Band minimum with anisotropic spin–orbit coupling, in a hexagonal lattice with plane group p6mm

A spin-½ particle in the infinite plane has H = p² + p₁σy − 0.5 p₂σx + V, where p₁ and p₂ are the components of −i∇ along ∇x and across it (on the side of ∇y), and

V = 0.3 C₁ − 0.3 C₂ + 0.1 C₃
C₁ = cos x + cos y + cos(x − y)
C₂ = cos(2x − y) + cos(x − 2y) + cos(x + y)
C₃ = cos(4x − 2y) + cos(2x − 4y) + cos(2x + 2y)

The coordinates are the phases bᵢ·r of the cell's reciprocal basis, so ∇² = ∂x² + ∂x∂y + ∂y², with energies in units of ħ²b₁²/2m. Reciprocal vectors G = (h, j) have integer entries, and |G|² = h² + hj + j². Bound its least energy E₁ over all Bloch vectors.

Bounds are rounded outwards (lower ones down, upper ones up), and squared distances are rounded up. Percentages come from the printed numbers.

Term by term V ≥ −(0.3×3 + 0.3×3 + 0.1×3) = −2.1, and subdividing the cell proves V ≥ v = −1.06. First bound E₀, the least energy of p² + V, whose eigenfunction is positive and so fully symmetric.

function | t = p² | mean square
f₁ = 1 | 0 | 1
f₂ = cos x + cos y + cos(x − y) | 1 | 3/2
f₃ = cos(2x − y) + cos(x − 2y) + cos(x + y) | 3 | 3/2
f₄ = cos 2x + cos 2y + cos(2x − 2y) | 4 | 3/2
f₅ = cos(3x − 2y) + cos(3x − y) + cos(2x − 3y) + cos(2x + y) + cos(x − 3y) + cos(x + 2y) | 7 | 3
f₆ = cos(4x − 2y) + cos(2x − 4y) + cos(2x + 2y) | 12 | 3/2
f₇ = cos(4x − 3y) + cos(4x − y) + cos(3x − 4y) + cos(3x + y) + cos(x − 4y) + cos(x + 3y) | 13 | 3
f₈ = cos(5x − 3y) + cos(5x − 2y) + cos(3x − 5y) + cos(3x + 2y) + cos(2x − 5y) + cos(2x + 3y) | 19 | 3

C₁f₁ = f₂
C₂f₁ = f₃
C₃f₁ = f₆
Vf₁ = 0.3 f₂ − 0.3 f₃ + 0.1 f₆
C₁f₂ = (3/2) f₁ + f₂ + f₃ + (1/2) f₄
C₂f₂ = f₂ + f₄ + (1/2) f₅
C₃f₂ = (1/2) f₅ + (1/2) f₇ + (1/2) f₈
Vf₂ = 0.45 f₁ + 0.3 f₃ − 0.15 f₄ − 0.1 f₅ + 0.05 f₇ + 0.05 f₈

Orthogonal to f₁ and f₂, p² + V ≥ t + v ≥ 3 − 1.06 = 1.94. So E = −0.215 is a lower bound if the Schur complement of p² + V − E on f₁ and f₂ is nonnegative. Each other function lowers that by at most the product of its couplings over t + v − E, which leaves [[a, b], [b, c]], with
a = 0.215 − 0.135/2.155 − 0.015/11.155 ≥ 0.151
c = 1.8225 − 0.135/2.155 − 0.03375/3.155 − 0.03/6.155 − 0.0075/12.155 − 0.0075/18.155 ≥ 1.7432
|b| = |0.45 + 0.135/2.155| ≤ 0.5127
As a > 0 and ac ≥ b², E₀ ≥ −0.215. From above, f₁ + u f₂ has energy (0.9 u + 1.5 u²)/(1 + 1.5 u²), and u = −0.27 gives E₀ ≤ −0.120. More functions give −0.1915 ≤ E₀ ≤ −0.1914.

Without V the least energy is min [p² − |p|] = −0.25, so E₁ ≥ −1.310. Multiplying the minimizing spinor plane wave by that eigenfunction gives E₁ ≤ E₀ − 0.25 ≤ −0.441. Completing squares, H = (p₁ + 0.5σy)² + (p₂ − 0.25σx)² − 0.3125 + V. A gauge field, even a matrix one, can't bring the kinetic energy below that of the spinor's modulus, so this diamagnetic inequality gives E₁ ≥ E₀ − 0.3125 ≥ −0.504. Or give a share s of p² to the spin terms and the rest to V, and add the two parts' least energies. These rows include the best of s = 0.1, 0.2, …, 0.9:

s | spin part ≥ | lattice part ≥ | E₁ ≥
0.4 | −0.625 | −0.302 | −0.927
0.6 | −0.417 | −0.409 | −0.826
0.8 | −0.313 | −0.596 | −0.909

V's symmetries that keep the two axes, with the spin turned to match, and time reversal leave 1/4 of the zone, a quadrilateral with corners Γ = (0, 0), M = (1/2, 0), K = (1/3, 1/3) and K′ = (−1/3, 2/3). Keep 146 spinor waves, and use H ≥ p² − |p| − 1.06 on the rest, with |p| ≥ |G| − max |k|, in a Schur complement at energy 0.4, to get a lower matrix. Cut the domain into cells, and let μ be the lower matrix's least eigenvalue at k, which is at most the lowest band there. For any point c, μ − |k − c|² is concave in k, so its least value at the corners bounds the whole cell. With rounded entries, eight triangles give E₁ ≥ −0.471:

corners | μ there | c | squared distance to c | least difference
(−1/6, 1/3), (−1/12, 5/12), K′ | −0.340, −0.364, −0.440 | K′ | 0.084, 0.063, 0 | −0.440
(−1/6, 1/3), (1/6, 1/6), (−1/12, 5/12) | −0.340, −0.417, −0.364 | (0.15, 0.19) | 0.076, 0.001, 0.053 | −0.418
(−1/12, 5/12), (0, 1/2), K′ | −0.364, −0.368, −0.440 | (−0.31, 0.66) | 0.056, 0.073, 0.001 | −0.441
Γ, (1/6, 1/6), (−1/6, 1/3) | −0.319, −0.417, −0.340 | (0.15, 0.17) | 0.077, 0.001, 0.076 | −0.418
Γ, M, (1/6, 1/6) | −0.319, −0.454, −0.417 | (0.38, 0) | 0.145, 0.015, 0.038 | −0.469
(1/6, 1/6), (0, 1/2), (−1/12, 5/12) | −0.417, −0.368, −0.364 | (0.13, 0.24) | 0.005, 0.051, 0.040 | −0.422
(1/6, 1/6), K, (0, 1/2) | −0.417, −0.440, −0.368 | (0.27, 0.27) | 0.033, 0.013, 0.064 | −0.453
(1/6, 1/6), M, K | −0.417, −0.454, −0.440 | (0.41, 0.14) | 0.054, 0.016, 0.029 | −0.471

Ritz's value at (7/16, 1/8), found by the bisection below, gives E₁ ≤ −0.460370. The slack is the distance to the best upper bound, as a share of E₀ − E₁ ≈ 0.269. Now bisect the worst cell repeatedly, each half keeping its parent's bound if that is better. Here the corner values and distances aren't rounded.

method | E₁ ≥ | slack | time
diamagnetic | −0.504 | 16% | –
sharing, s = 0.6 | −0.826 | 136% | –
two triangles | −0.525 | 24% | 30 ms
eight triangles | −0.4686 | 3.1% | 0.2 s
30 triangles | −0.460432 | 0.023% | 0.9 s

So −0.460432 ≤ E₁ ≤ −0.460370. At Γ the band is at least −0.319, so the minimum isn't there. The spin terms gain between 1.07 and 1.08 times what they do without V. At other couplings:

spin–orbit terms times | E₀ − E₁ | without V | a near-best k
0.5 | [0.065, 0.066] | 0.063 | (0.25, 0)
1 | [0.268, 0.270] | 0.250 | (0.44, 0.13)
1.5 | [0.584, 0.585] | 0.563 | (0.24, 0)